Glauber dynamics of the Ising model with mixed couplings in a field on the star lattice 3.12.12

Every site of the star lattice 3.12.12 (each site has 2 triangle bonds and 1 linking bond) has a spin + or −. A configuration's weight has a factor 10/9 per triangle bond with equal spins, 1/6 per linking bond with equal spins and 3 per +. At rate 1 each site is redrawn given the rest. Bound the generator's least nonzero decay rate Δ, for all large periodic systems whose sides are multiples of 6 cells.

All bounds and ranges are rounded outwards (lower limits down, upper ones up). The percentage width comes from the printed bounds.

Dobrushin's bound. A one-site difference between two coupled copies heals at rate 1. It spreads to a neighbour no faster than its influence, the total variation by which it changes that neighbour's law. So Δ ≥ 1 − Σ influence. Throughout, outside neighbours are treated as independent, even if shared or adjacent, which only adds cases. A site's law, as one neighbour (the partner) changes, with one row for each value of its odds:
other neighbours | odds +:− without the partner | P(+) if the partner is +, − | influence (decimals rounded up)
triangle bond:
triangle +, linking + | 5:9 | 50/131, 1/3 | 19/393
triangle +, linking − | 20:1 | 200/209, 18/19 | 2/209
triangle −, linking + | 9:20 | 1/3, 81/281 | 38/843
triangle −, linking − | 81:5 | 18/19, 729/779 | 9/779
linking bond:
triangle ++ | 100:27 | 50/131, 200/209 | 0.5753
triangle +− | 3:1 | 1/3, 18/19 | 35/57
triangle −− | 243:100 | 81/281, 729/779 | 0.6476
With the largest influences rounded up, 1 − (2·19/393 + 1·0.6476) gives Δ ≥ 0.255.

Pairs. Minus the generator is a sum H of projectors hₓ = 1 − (conditional average over site x), which commute unless adjacent, so H² ≥ H + Σ{h,h′} over bonds. Also {h,h′} ≥ −c(h + h′), with c the two sites' maximal correlation given the rest. The largest distinct values:
bond | their odds without each other | joint weights | c²
triangle | 5:9, 5:9 | [[50,81], [81,162]] | 1539²/(131·243·131·243) = 361/154449
linking | 243:100, 243:100 | [[59049,145800], [145800,10000]] | 0.4193
So the largest c on each bond equals the largest influence, and this gains nothing on Dobrushin.

The coefficient of h may depend on the other sites, which h leaves alone. An exact check shows {h,h′} + ah + a′h′ ≥ 0 with these a, listed by the site's odds without its partner, for partner +, −:
linking bond: 100:27 → 0.57, 0.65; 243:100 → 0.64, 0.71; 3:1 → 0.61, 0.68
triangle bond: 5:9 → 0.07, 0.04; 20:1 → 0.04, 0; 9:20 → 0.07, 0.04; 81:5 → 0.03, 0
Over its bonds, a site's a add up to 0.57 + 2·0.07 = 0.71 amid triangle ++, linking +; 0.65 + 2·0.04 = 0.73 amid triangle ++, linking −; 0.61 + 0.04 + 0.07 = 0.72 amid triangle +−, linking +; 0.68 + 0 + 0.03 = 0.71 amid triangle +−, linking −; 0.64 + 2·0.04 = 0.72 amid triangle −−, linking +; 0.71 + 2·0 = 0.71 amid triangle −−, linking −. The largest possible sum is 0.73, so Δ ≥ 0.27.

Clusters. A semidefinite program shares the products in H² among the bonds and the connected sets of k sites, so that each set's Σb{h,h′} + Σah is ≥ 0 for every boundary. Then Δ ≥ 1 − Σa, summed over the sets that contain a site.
k | shapes | boundary cases | Δ ≥ (each a constant) | Δ ≥ (each a depends on the neighbours) | unknowns in the latter | seconds
2 | 2 | 16 | 0.255 | 0.294 | 14 | 0.03
3 | 2 | 44 | 0.282 | 0.3248 | 46 | 0.1
4 | 3 | 82 | 0.302 | 0.3273 | 76 | 0.9
5 | 3 | 148 | 0.308 | 0.3277 | 125 | 9
Without the positive products of non-neighbours, k = 5 gives 0.315.

Upper bound. Δ ≤ ⟨H²⟩/⟨H⟩ for any test function. Take Σεₓuₓ, with u = 1, −1 on +, − and ε changing sign across linking bonds only. With dₓ = hₓuₓ, the ratio is 1 + 2Σ_bonds Re(ε*ε′)⟨dd′⟩/Σ_sites |ε|²⟨d²⟩. Each average lies between its extremes over all boundary conditions of a surrounding patch:
patch | ⟨d²⟩ | ⟨dd′⟩ triangle | ⟨dd′⟩ linking | Δ ≤
6 sites (0.02 s) | 0.564 to 0.637 | −0.0214 to −0.0167 | 0.364 to 0.369 | 0.377
10 sites (0.04 s) | 0.588 to 0.634 | −0.0211 to −0.0182 | 0.36735 to 0.36744 | 0.364
14 sites (0.06 s) | 0.605 to 0.611 | −0.0204 to −0.0187 | 0.36736 to 0.36744 | 0.3376
20 sites (1 s) | 0.605 to 0.61 | −0.0196 to −0.0192 | 0.36738 to 0.36743 | 0.3348
Per cell, the last is 1 + (−12·0.0192 − 6·0.36738)/(6·0.61). So 0.3277 ≤ Δ ≤ 0.3348, a width of 2.1% of the upper bound.